Eleven impenetrable particles of unequal masses

Point particles of masses 3, 6, 2, 4, 3, 3, 3, 3, 6, 4 and 6 keep that order in a hard box of length 1. H = −Σ(1/mᵢ)∂ᵢ², and ψ vanishes at every contact, so this is a billiard in an 11-simplex. Bound its ground energy E, in units of π².

Bounds are rounded outwards (lower ones down, upper ones up). Percentages come from the printed bounds.

Equal masses m are free fermions with E = 506/m, and adding mass lowers E, so 253/3 ≤ E ≤ 253.

Let s₀, …, s₁₁ be the gaps. Their product φ is positive, and its local energy Hφ/φ, whose minimum is a lower bound (Barta), is 2/(3s₀s₁) + 1/(3s₁s₂) + 1/(s₂s₃) + 1/(2s₃s₄) + 2/(3s₄s₅) + 2/(3s₅s₆) + 2/(3s₆s₇) + 2/(3s₇s₈) + 1/(3s₈s₉) + 1/(2s₉s₁₀) + 1/(3s₁₀s₁₁). Apply AM–GM with the weights (8, 3, 8, 4, 6, 6, 5, 6, 4, 5, 6)/61. The resulting monomial is least at s = (8, 11, 11, 12, 10, 12, 11, 11, 10, 9, 11, 6)/122, so π²E ≥ 8×61³/(6⁶·8⁸·9⁹·10²⁰·11⁵⁵·12²⁴·15⁵·16¹²·18²¹·20⁵·24¹²·36⁶)^(1/61), or E ≥ 87.28.

Dropping the kinetic energy of every (k + 1)-th particle turns it into a wall that may stand anywhere. A block between walls costs e/length², and by Hölder the blocks together cost at least (Σ∛e)³. Unequal blocks are triangles and tetrahedra, certified by finite elements. Their e and all cube roots are rounded down.

k | frozen particles | blocks' masses and e | cost
1 | 1, 3, 5, 7, 9, 11 | (6) 1/6; (4) 1/4; (3) 1/3; (3) 1/3; (4) 1/4 | (0.550 + 0.629 + 0.693 + 0.693 + 0.629)³ ≥ 32.58
1 | 2, 4, 6, 8, 10 | (3) 1/3; (2) 1/2; (3) 1/3; (3) 1/3; (6) 1/6; (6) 1/6 | (0.693 + 0.793 + 0.693 + 0.693 + 0.550 + 0.550)³ ≥ 62.66
2 | 1, 4, 7, 10 | (6, 2) 1.555; (3, 3) 5/3; (3, 6) 1.214; (6) 1/6 | (1.158 + 1.185 + 1.066 + 0.550)³ ≥ 62.05
2 | 2, 5, 8, 11 | (3) 1/3; (2, 4) 1.821; (3, 3) 5/3; (6, 4) 1.031 | (0.693 + 1.221 + 1.185 + 1.010)³ ≥ 69.37
2 | 3, 6, 9 | (3, 6) 1.214; (4, 3) 1.450; (3, 3) 5/3; (4, 6) 1.031 | (1.066 + 1.131 + 1.185 + 1.010)³ ≥ 84.72
3 | 1, 5, 9 | (6, 2, 4) 3.962; (3, 3, 3) 14/3; (4, 6) 1.031 | (1.582 + 1.671 + 1.010)³ ≥ 77.47
3 | 2, 6, 10 | (3) 1/3; (2, 4, 3) 5.043; (3, 3, 6) 3.752; (6) 1/6 | (0.693 + 1.714 + 1.553 + 0.550)³ ≥ 91.73
3 | 3, 7, 11 | (3, 6) 1.214; (4, 3, 3) 4.237; (3, 6, 4) 3.506 | (1.066 + 1.618 + 1.519)³ ≥ 74.24
3 | 4, 8 | (3, 6, 2) 4.622; (3, 3, 3) 14/3; (6, 4, 6) 2.662 | (1.665 + 1.671 + 1.385)³ ≥ 105.2

Each particle moves in k of its k + 1 rows, so E ≥ 32.58 + 62.66 ≥ 95.24, E ≥ (62.05 + 69.37 + 84.72)/2 ≥ 108.0 and E ≥ (77.47 + 91.73 + 74.24 + 105.2)/3 ≥ 116.2. From above, try Πsᵃ, with a power a for each gap.

gap | adjacent Σ1/m | a | Σ(1/m)/(2a − 1) | mean s
s₀ | 1/3 | 5/4 | 2/9 | 3.5/45.5 = 0.077
s₁ | 1/3 + 1/6 = 1/2 | 3/2 | 1/4 | 4/45.5 = 0.088
s₂ | 1/6 + 1/2 = 2/3 | 3/2 | 1/3 | 4/45.5 = 0.088
s₃ | 1/2 + 1/4 = 3/4 | 3/2 | 3/8 | 4/45.5 = 0.088
s₄ | 1/4 + 1/3 = 7/12 | 3/2 | 7/24 | 4/45.5 = 0.088
s₅ | 1/3 + 1/3 = 2/3 | 3/2 | 1/3 | 4/45.5 = 0.088
s₆ | 1/3 + 1/3 = 2/3 | 3/2 | 1/3 | 4/45.5 = 0.088
s₇ | 1/3 + 1/3 = 2/3 | 3/2 | 1/3 | 4/45.5 = 0.088
s₈ | 1/3 + 1/6 = 1/2 | 3/2 | 1/4 | 4/45.5 = 0.088
s₉ | 1/6 + 1/4 = 5/12 | 5/4 | 5/18 | 3.5/45.5 = 0.077
s₁₀ | 1/4 + 1/6 = 5/12 | 5/4 | 5/18 | 3.5/45.5 = 0.077
s₁₁ | 1/6 | 1 | 1/6 | 3/45.5 = 0.066

With Σ(2a + 1) = 45.5 and the fourth column's sum, Dirichlet's integral gives π²E ≤ 44.5×43.5×(31/9)/4. A polynomial factor improves on it:

degree | terms | E ≤ | excess over 116.2 | time
0 | 1 | 168.9 | 45% | 5 ms
1 | 12 | 167.2 | 44% | 6 ms
2 | 78 | 154.8 | 33% | 10 ms
3 | 364 | 151.4 | 30% | 0.3 s

So 116.2 ≤ E ≤ 151.4, where the lower bound is that of k = 3. The last trial state has the mean gaps (0.072, 0.083, 0.091, 0.094, 0.088, 0.092, 0.092, 0.091, 0.084, 0.077, 0.077, 0.059).